Dicke model of 4 qubits with a diamagnetic term

N = 4 qubits with Pauli matrices X, Y, Z couple to an untruncated mode through q = a + a† and y = ΣXᵢ/√N. In units of a's quantum,
H = a†a + 0.25ΣZᵢ + 0.1q² + 0.6qy.
Enclose the ground energy E over all spin sectors, and ⟨q²⟩.

Bounds are rounded outwards (lower ones down, upper ones up), and product states' energies are rounded up. Gaps come from the printed numbers.

With |A|² = A†A, a†a = |a − a†|²/4 + q²/4 − 1/2, so the commuting coordinates x = (q, y) have the potential xᵀKx/4, with K = [1.4, 1.2; 1.2, 0]. The qubits' splitting is Δ = 0.5. If their total spin were an oscillator (Holstein–Primakoff), the squared frequencies would be the eigenvalues of diag(1, 0.5)(K + diag(0, 0.5)), so z² − 1.65z − 0.37 = 0 and z ≈ −0.200, 1.85. A negative root means that ⟨X⟩ = 0 is unstable at large N, so there is no estimate. A product state with ⟨X⟩ = 0.874, and each mode in its best Gaussian state, gives E ≤ −1.1800. Ritz's method on 405 permutation-symmetric states about ⟨X⟩ = 0 gives E ≤ −1.2653, a gain of C ≈ 0.0853.

From below, subtract |A|²/4 for one operator A on each mode and each qubit, as if the ground state were a Gaussian in x.
For a: A = (a − a†) + 1.13q + 0.93y. Its commutator leaves (1.13 − 1)/2 = 0.065.
For a qubit: A = −icY + 1.03(X − y/√4) + (0.35q + 0.42y)/√4. Its own X has the weight 1.03 + (0.42 − 1.03)/4 = 0.8775, so c = 0.5/0.8775 ≈ 0.56980 makes the commutator supply 0.25Z. In the sum over the group, Σ(X − y/√N)² = N − y² and its cross terms cancel, so the group costs 4(c² + 1.03²)/4 ≤ 1.3856.
Let W's rows be the linear forms in x that end each A. What is left of K is
K + diag(0, 1.03²) − WᵀW = [0.0006, 0.0021; 0.0021, 0.0196].
That is positive semidefinite, with the nonzero pivots 6.0e-4, 0.012, so E ≥ 0.065 − 1.3856 = −1.3206.

With more digits, and with parts of W left out:
restriction | lower bound | gap/C | time
no x in the mode's A (adiabatic) | −1.772 | 5.9 | 9 ms
W diagonal | −1.827 | 6.6 | 9 ms
no q in the qubits' A | −1.344 | 0.92 | 9 ms
no y in the mode's A | −1.674 | 4.8 | 9 ms
no restriction | −1.3085 | 0.51 | 9 ms

Re-optimized squares give H + 0.05q² ≥ −1.1845 and H − 0.05q² ≥ −1.4759. Subtracting E ≤ −1.2653 and dividing shows 1.616 ≤ ⟨q²⟩ ≤ 4.212 in the ground state, where a's vacuum has 1.

With one thing changed, and C taken afresh in each row:
change | product state's ⟨X⟩ | its energy | oscillator estimate | E | gap/C
mode–qubit couplings × 0.25 | 0 | −0.908392 | −0.920160 | [−0.920055, −0.920040] | 0.0013
× 0.5 | 0 | −0.90839 | −0.96345 | [−0.96043, −0.95995] | 0.0093
× 0.75 | 0.503 | −0.9190 | unstable | [−1.0583, −1.0509] | 0.056
× 1.5 | 0.976 | −2.330 | unstable | [−2.402, −2.343] | 4.5
× 2 | 0.993 | −4.0833 | unstable | [−4.1266, −4.0874] | 9.6
each N × 4 | 0.874 | −4.994 | unstable | [−5.111, −5.033] | 2.0
each N × 20 | 0.874 | −25.340 | unstable | [−25.452, −25.376] | 2.1